6 to 30 fermions held together by a Coulomb-plus-linear potential in two dimensions

N identical fermions move in the two-dimensional continuum at zero total momentum, with H = Σpᵢ²/2m + Σv(rᵢⱼ) over all pairs and v(r) = r − 0.5/r. Units are ħ = m = 1. They have two spin states. Bound the bottom E of the spectrum when these hold 3 + 3, 4 + 4, 10 + 10 or 15 + 15 particles.

Bounds are rounded outwards (lower ones down, upper ones up), with each boson energy in the summary rounded up. Gaps come from the printed numbers.

Pairs. At zero total momentum H is the sum over pairs of ap² + v with a = 2/N (Hall–Post), so an even pair is above that operator's lowest even level, and an odd pair above its lowest odd one. Even pairs outnumber odd ones by at most Σ(column − row) over the Young diagram whose columns are the spin populations.
Stars. H is also half the sum, over each choice of a central particle, of the others moving independently around it in ap² + v with a = 1/(N − 1) (Lévy-Leblond). They must fill its levels by Pauli's rule. Let Fₙ be the sum of the lowest n states; labels such as 1p count the levels within a partial wave. A spin state with n particles then contributes [(N − n)Fₙ + nFₙ₋₁]/2.
Upper bounds come from determinants of oscillator orbitals, the lowest being exp(−r²/2s), filled in the order x, y, xx, xy, …. With Q quanta, their internal kinetic energy is (Q + (N − 1))/2s, and their potential energy is a sum of Talmi integrals Iₖ, the means of v in the densities r²ᵏ exp(−r²/2s). As v is concave in r², any tangent α + λr² lies above it, and that solvable problem bounds E from the same side (envelope theory).

N = 3 + 3. At a = 1/3 the even and odd levels are at least −0.192 and 1.507. The diagram gives −3, so at least 9 of the 15 pairs are odd, and E ≥ 6 × (−0.192) + 9 × 1.507 ≥ 12.41. At a = 1/5 the lowest states are at or above −0.884 (1s) and 1.088 (1p ×2), so E ≥ 3 F₃ + 3 F₂ = 3 × 1.292 + 3 × 0.204 ≥ 4.48. The determinant has Q = 4 and ⟨H⟩ = 4.5/s + 5I₀ + 8I₁ + 2I₂. At s = 0.35, I₀, I₁, … ≈ −0.3178, 0.5826, 0.9930, so ⟨H⟩ ≈ 12.86 + 5.06 and E ≤ 17.92. The tangent at r = 1.16 has α ≈ −0.06655 and λ ≈ 0.5912, so E ≤ 15α + 9√(12λ) ≤ 22.98.

N = 4 + 4. At a = 1/4 the even and odd levels are at least −0.557 and 1.268. The diagram gives −8, so at least 18 of the 28 pairs are odd, and E ≥ 10 × (−0.557) + 18 × 1.268 ≥ 17.25. At a = 1/7 the lowest states are at or above −1.479 (1s), 0.822 (1p ×2) and 1.053 (2s), so E ≥ 4 F₄ + 4 F₃ = 4 × 1.218 + 4 × 0.165 ≥ 5.53. The determinant has Q = 8 and ⟨H⟩ = 7.5/s + (489/64)I₀ + (255/16)I₁ − (37/32)I₂ + (63/16)I₃ + (105/64)I₄. At s = 0.311, I₀, I₁, … ≈ −0.4248, 0.4866, 0.8891, 1.178, 1.413, so ⟨H⟩ ≈ 24.12 + 10.44 and E ≤ 34.56. The tangent at r = 1.19 has α ≈ −0.03525 and λ ≈ 0.5685, so E ≤ 28α + 15√(16λ) ≤ 44.26.

N = 10 + 10. At a = 1/10 the even and odd levels are at least −2.306 and 0.539. The diagram gives −80, so at least 135 of the 190 pairs are odd, and E ≥ 55 × (−2.306) + 135 × 0.539 ≥ −54.1. At a = 1/19 the lowest states are at or above −4.646 (1s), −0.007 (1p ×2), 0.093 (2s), 0.767 (1d ×2), 0.960 (2p ×2), 1.056 (3s) and 1.243 (1f ×2), so E ≥ 10 F₁₀ + 10 F₉ = 10 × 1.186 + 10 × (−0.057) ≥ 11.2. The determinant has Q = 40 and ⟨H⟩ = 29.5/s + ⟨V⟩. At s = 0.183, ⟨H⟩ ≈ 161.20 + 46.33 and E ≤ 207.6. The tangent at r = 1.11 has α ≈ −0.12068 and λ ≈ 0.63325, so E ≤ 190α + 59√(40λ) ≤ 274.1.

N = 15 + 15. At a = 1/15 the even and odd levels are at least −3.619 and 0.203. The diagram gives −195, so at least 315 of the 435 pairs are odd, and E ≥ 120 × (−3.619) + 315 × 0.203 ≥ −371. At a = 1/29 the lowest states are at or above −7.182 (1s), −0.435 (1p ×2), −0.368 (2s), 0.445 (1d ×2), 0.594 (2p ×2), 0.660 (3s), 0.922 (1f ×2), 1.088 (2d ×2) and 1.225 (3p ×2), so E ≥ 15 F₁₅ + 15 F₁₄ = 15 × 0.788 + 15 × (−0.437) ≥ 5. The determinant has Q = 80 and ⟨H⟩ = 54.5/s + ⟨V⟩. At s = 0.148, ⟨H⟩ ≈ 368 + 95 and E ≤ 463. The tangent at r = 1.1 has α ≈ −0.1318 and λ ≈ 0.6424, so E ≤ 435α + 109√(60λ) ≤ 620.

Summary. The first bound puts every pair in the even level. The gap is between the best lower bound and the upper one, relative to the trial state's kinetic energy.
N | no Pauli rule | parity | stars | upper bound | gap
3 + 3 | −2.88 | 12.41 | 4.48 | 17.92 | 43% (parity)
4 + 4 | −15.60 | 17.25 | 5.53 | 34.56 | 72% (parity)
10 + 10 | −438.2 | −54.1 | 11.2 | 207.6 | 122% (stars)
15 + 15 | −1575 | −371 | 5 | 463 | 124% (stars)
Subtracting the energy of a Gaussian state of as many bosons proves that antisymmetry costs at least 12.41 + 0.35 = 12.76 for N = 6, 17.25 + 9.45 = 26.70 for N = 8, 11.2 + 335.9 = 347.1 for N = 20 and 5 + 1223 = 1228 for N = 30.